Excited levels of the logarithmic potential for strangeonium, bounded by tangent power laws

In the continuum in three dimensions, H = −2∇² + V(r), in GeV and GeV⁻¹, for two quarks of mass 0.5, with V(r) = 0.75 ln r. A level (n,ℓ) has n radial nodes and angular momentum ℓ. Bound (0,5), (1,4), (2,2), (3,1), (0,6), (4,0), (1,5), (0,8) and (0,12), with errors relative to each level's kinetic energy.

Bounds are rounded outwards (lower ones down, upper ones up). Errors and gaps come from the printed numbers.

Here V′ = 0.75/r is positive, and V″ = −0.75/r². If V is a convex function of h(r), each tangent c + a h lies below V and bounds every level from below, by min–max. Concavity gives upper bounds. Any contact radius t is valid. The tables round the best t, and give the tangent's a and c, the level in the potential a h, and the bound that results. Errors are measured from the middle of the node count's intervals, in the last table.

For h = −1/r, rV″ + 2V′ = 0.75/r is positive, so V is convex in h. Then a = 0.75t and c = 0.75(1 + ln(t)). The Coulomb levels give E ≥ c − 0.125a²/N², with N = n + ℓ + 1. This is best where t³V′ = 0.75t² equals 4N².
level | N | t | a | c | level of a h | lower | error
(0,5) | 6 | 13.9 | 10.425 | 2.7239 | −0.3774 | 2.346 | 7.0%
(1,4) | 6 | 13.9 | 10.425 | 2.7239 | −0.3774 | 2.346 | 21%
(2,2) | 5 | 11.5 | 8.625 | 2.5818 | −0.3720 | 2.209 | 42%
(3,1) | 5 | 11.5 | 8.625 | 2.5818 | −0.3720 | 2.209 | 58%
(0,6) | 7 | 16.2 | 12.15 | 2.8388 | −0.3766 | 2.462 | 5.9%
(4,0) | 5 | 11.5 | 8.625 | 2.5818 | −0.3720 | 2.209 | 75%
(1,5) | 7 | 16.2 | 12.15 | 2.8388 | −0.3766 | 2.462 | 18%
(0,8) | 9 | 21 | 15.75 | 3.0334 | −0.3828 | 2.650 | 4.8%
(0,12) | 13 | 30 | 22.50 | 3.3009 | −0.3744 | 2.926 | 3.3%

For h = r², rV″ − V′ = −1.5/r is negative, so V is concave in h. Then a = 0.375/t² and c = 0.75 ln(t) − 0.375. The oscillator gives E ≤ c + M√(2a), with M = 4n + 2ℓ + 3. This is best where t³V′ = 0.75t² equals M².
level | M | t | a | c | level of a h | upper | error
(0,5) | 13 | 15 | 0.001667 | 1.6560 | 0.7506 | 2.407 | 9.3%
(1,4) | 15 | 17.3 | 0.001253 | 1.7630 | 0.7509 | 2.514 | 24%
(2,2) | 15 | 17.3 | 0.001253 | 1.7630 | 0.7509 | 2.514 | 40%
(3,1) | 17 | 19.6 | 0.00097616 | 1.8566 | 0.7511 | 2.608 | 48%
(0,6) | 15 | 17.3 | 0.001253 | 1.7630 | 0.7509 | 2.514 | 7.9%
(4,0) | 19 | 22 | 0.0007748 | 1.9433 | 0.7479 | 2.692 | 54%
(1,5) | 17 | 19.6 | 0.00097616 | 1.8566 | 0.7511 | 2.608 | 21%
(0,8) | 19 | 22 | 0.0007748 | 1.9433 | 0.7479 | 2.692 | 6.4%
(0,12) | 27 | 31 | 0.0003902 | 2.2005 | 0.7543 | 2.955 | 4.4%

For h = −1/√r, rV″ + 3V′/2 = 0.375/r is positive, so V is convex in h. Then a = 1.5√t and c = 0.75(2 + ln(t)). By scaling, E ≥ c + 2ε(0.5a)^(4/3), where ε is a node-count bound for −∇² − 1/√r.
level | ε | t | a | c | level of a h | lower | error
(0,5) | −0.14131 | 14.1 | 5.6325 | 3.4846 | −1.1240 | 2.360 | 3.3%
(1,4) | −0.13769 | 14.7 | 5.7511 | 3.5159 | −1.1261 | 2.389 | 9.3%
(2,2) | −0.1492 | 13 | 5.4083 | 3.4237 | −1.1242 | 2.299 | 18%
(3,1) | −0.14402 | 13.7 | 5.5520 | 3.4630 | −1.1238 | 2.339 | 23%
(0,6) | −0.12774 | 16.4 | 6.0745 | 3.5980 | −1.1237 | 2.474 | 2.7%
(4,0) | −0.13864 | 14.5 | 5.7118 | 3.5056 | −1.1235 | 2.382 | 29%
(1,5) | −0.12494 | 17 | 6.1847 | 3.6249 | −1.1258 | 2.499 | 7.9%
(0,8) | −0.1083 | 21 | 6.87386 | 3.78339 | −1.12345 | 2.6599 | 2.1%
(0,12) | −0.084965 | 30 | 8.21584 | 4.05090 | −1.11798 | 2.9329 | 1.5%

For h = √r, rV″ + V′/2 = −0.375/r is negative, so V is concave in h. Then a = 1.5/√t and c = 0.75(ln(t) − 2). By scaling, E ≤ c + 2ε(0.5a)^(4/5), where ε is a node-count bound for −∇² + √r.
level | ε | t | a | c | level of a h | upper | error
(0,5) | 3.4425 | 14.5 | 0.39392 | 0.5056 | 1.8767 | 2.383 | 2.9%
(1,4) | 3.5728 | 15.9 | 0.376177 | 0.57474 | 1.87728 | 2.453 | 7.7%
(2,2) | 3.5025 | 15.2 | 0.38474 | 0.5410 | 1.8738 | 2.415 | 13%
(3,1) | 3.6474 | 16.8 | 0.36596 | 0.6160 | 1.8747 | 2.491 | 17%
(0,6) | 3.6516 | 16.8 | 0.365963 | 0.61603 | 1.87689 | 2.4930 | 2.3%
(4,0) | 3.7934 | 18.5 | 0.34874 | 0.6883 | 1.8760 | 2.565 | 20%
(1,5) | 3.7705 | 18.2 | 0.3516054 | 0.67607 | 1.87694 | 2.554 | 6.8%
(0,8) | 4.0232 | 21 | 0.3273268 | 0.783392 | 1.891311 | 2.6748 | 1.9%
(0,12) | 4.6426 | 31 | 0.269408 | 1.07549 | 1.86765 | 2.9432 | 1.3%

A validated node count gives the true levels. They are shown with the gap between the best bounds above and the uncertified kinetic energy and mean radius:
level | E between | envelope gap | ⟨T⟩ | ⟨r⟩
(0,5) | 2.3722 and 2.3723 | 6.1% | 0.375 | 14.7
(1,4) | 2.4239 and 2.4240 | 17% | 0.375 | 16.5
(2,2) | 2.3646 and 2.3647 | 31% | 0.375 | 16.0
(3,1) | 2.4270 and 2.4271 | 41% | 0.375 | 17.7
(0,6) | 2.48424 and 2.48425 | 5.1% | 0.375 | 17.1
(4,0) | 2.4902 and 2.4903 | 49% | 0.375 | 19.5
(1,5) | 2.5285 and 2.5286 | 15% | 0.375 | 18.8
(0,8) | 2.66784 and 2.66785 | 4.0% | 0.375 | 21.7
(0,12) | 2.93836 and 2.93837 | 2.7% | 0.375 | 30.9

Of the eight steps between these levels in order of energy, the envelopes prove (0,5) < (1,4), (1,5) < (0,8) and (0,8) < (0,12). Convexity in −1/r itself (Baumgartner–Grosse–Martin) puts (1,4) above (0,5), (3,1) above (2,2), (4,0) above (3,1) and (1,5) above (0,6), in fact by 0.052, 0.062, 0.063 and 0.044. Concavity in r² puts (2,2) below (1,4) and (1,4) below (0,6), in fact by 0.059 and 0.060.